Quantum free energy of scalar vibrations on a two-dimensional net with coordination 4, 5 and 6 at T = 1/2

The infinite net has sites A, B, C and D in each cell (r₁,r₂). The bonds are A–B, A–B(1,0), A–C, A–C(0,−1), A–D, A–D(0,−1), B–C, B–D(−1,0), C–D, C–D(−1,0) and their translates, where a bare letter means cell 0. Each site has one displacement u, with mass 1 on A, B and 2 on C, D. Bonds have energy ½κ(u − u′)², with κ = 1 on every bond. With ħ and Boltzmann's constant 1, bound W, the excess of the quantum over the classical free energy per mode.

Bounds are rounded outwards (lower ones down, upper ones up), and the gaps between them come from the printed numbers.

W is the mean of g = T ln(sinh y/y), y = √x, over the eigenvalues x = ω² of D, the matrix of force constants with each row divided by the mass of its site. As a sum of T ln(1 + x/ν²) over Matsubara frequencies ν, g(x) has derivatives of alternating sign. The absolute entries of D map the site weights (7, 4, 2, 2) to (58, 34, 16, 16), at most 17/2 times as much, so x ≤ 17/2.

Site A has four springs to mass 2 and two springs to mass 1, so Dᵢᵢ = 6 and (D²)ᵢᵢ = 6² + 4×1/2 + 2×1 = 40.
Site B has two springs to mass 2 and two springs to mass 1, so Dᵢᵢ = 4 and (D²)ᵢᵢ = 4² + 2×1/2 + 2×1 = 19.
Each of the two sites C and D has two springs to mass 2 and three springs to mass 1, so Dᵢᵢ = 5/2 and (D²)ᵢᵢ = (5/2)² + 2×1/4 + 3×1/2 = 33/4.

For k = 0, 1, …, the moments mₖ = ⟨xᵏ⟩ begin 1, 15/4, 151/8, 1755/16, 22155/32, 293645/64, 4005637/128, 55589969/256. The means of (17/2 − x)xᵏ begin 19/4, 13, 203/4, 240, 41495/32, 123291/16.

A Gauss, Radau or Lobatto rule replaces the spectrum by a few weighted nodes with the same moments up to order K, fixing none, one or both ends of x's range as nodes. The others are the roots of a polynomial that is orthogonal under the weight which vanishes at those ends. The rule integrates a Hermite interpolant of g, whose remainder has one sign, so rules with a node at 0 give lower bounds and the others upper bounds.
K = 1: Lobatto gives (19/34) g(0) + (15/34) g(17/2), so W ≥ 0.253.
   Gauss gives g(15/4), so W ≤ 0.281.
K = 2: Radau gives (77/302) g(0) + (225/302) g(151/30), so W ≥ 0.2723.
   Radau gives (361/438) g(52/19) + (77/438) g(17/2) ≈ 0.17331 + 0.10103, so W ≤ 0.2744.
K = 3: Lobatto gives 0.1671 g(0) + 0.72453 g(203/52) + (881/8126) g(17/2) ≈ 0 + 0.210938 + 0.062305, so W ≥ 0.27324.
   Gauss, from the roots of 154x² − 1245x + 1762, gives 0.566017 g(1.82909) + 0.433983 g(6.25532) ≈ 0.081552 + 0.191919, so W ≤ 0.27348.
K = 4: Radau, from the roots of 3524x² − 33660x + 66345, gives 0.1000 g(0) + 0.5873463 g(2.780361) + 0.3126386 g(6.771285) ≈ 0 + 0.1253207 + 0.1480608, so W ≥ 0.273381.
   Radau, from the roots of 1153x² − 7684x + 8711, gives 0.443253 g(1.44848) + 0.494620 g(5.21588) + 0.0621272 g(17/2) ≈ 0.051135 + 0.186569 + 0.035703, so W ≤ 0.273407.

Gaps are relative to the last row's midpoint, W ≈ 0.273.
K | W ≥ | W ≤ | gap/W
5 | 0.2733888 | 0.2733919 | 0.0011%
6 | 0.27339105 | 0.27339132 | 9.9×10⁻⁵%
These rules and 20 exact moments took 0.08 s. The Wigner–Kirkwood series begins 5/16 − 151/2880 + 13/672 − 211/23040 ≈ 0.2703. At K = 6, knowing only x ≤ 17 gives W ≤ 0.27339147, and having no ceiling W ≤ 0.27339181, which multiply the gap by 1.6 and 2.8.

Doubling the mass of every C changes the moments to 1, 55/16, 1101/64, 25837/256, 656817/1024, …, and K = 6 then gives 0.25089697 ≤ W′ ≤ 0.25089727. The reduced isotopic partition-function ratio r per C has ln r = 4(W − W′)/T, so 0.1799502 ≤ ln r ≤ 0.1799548, where Bigeleisen and Mayer's first-order formula gives 0.208.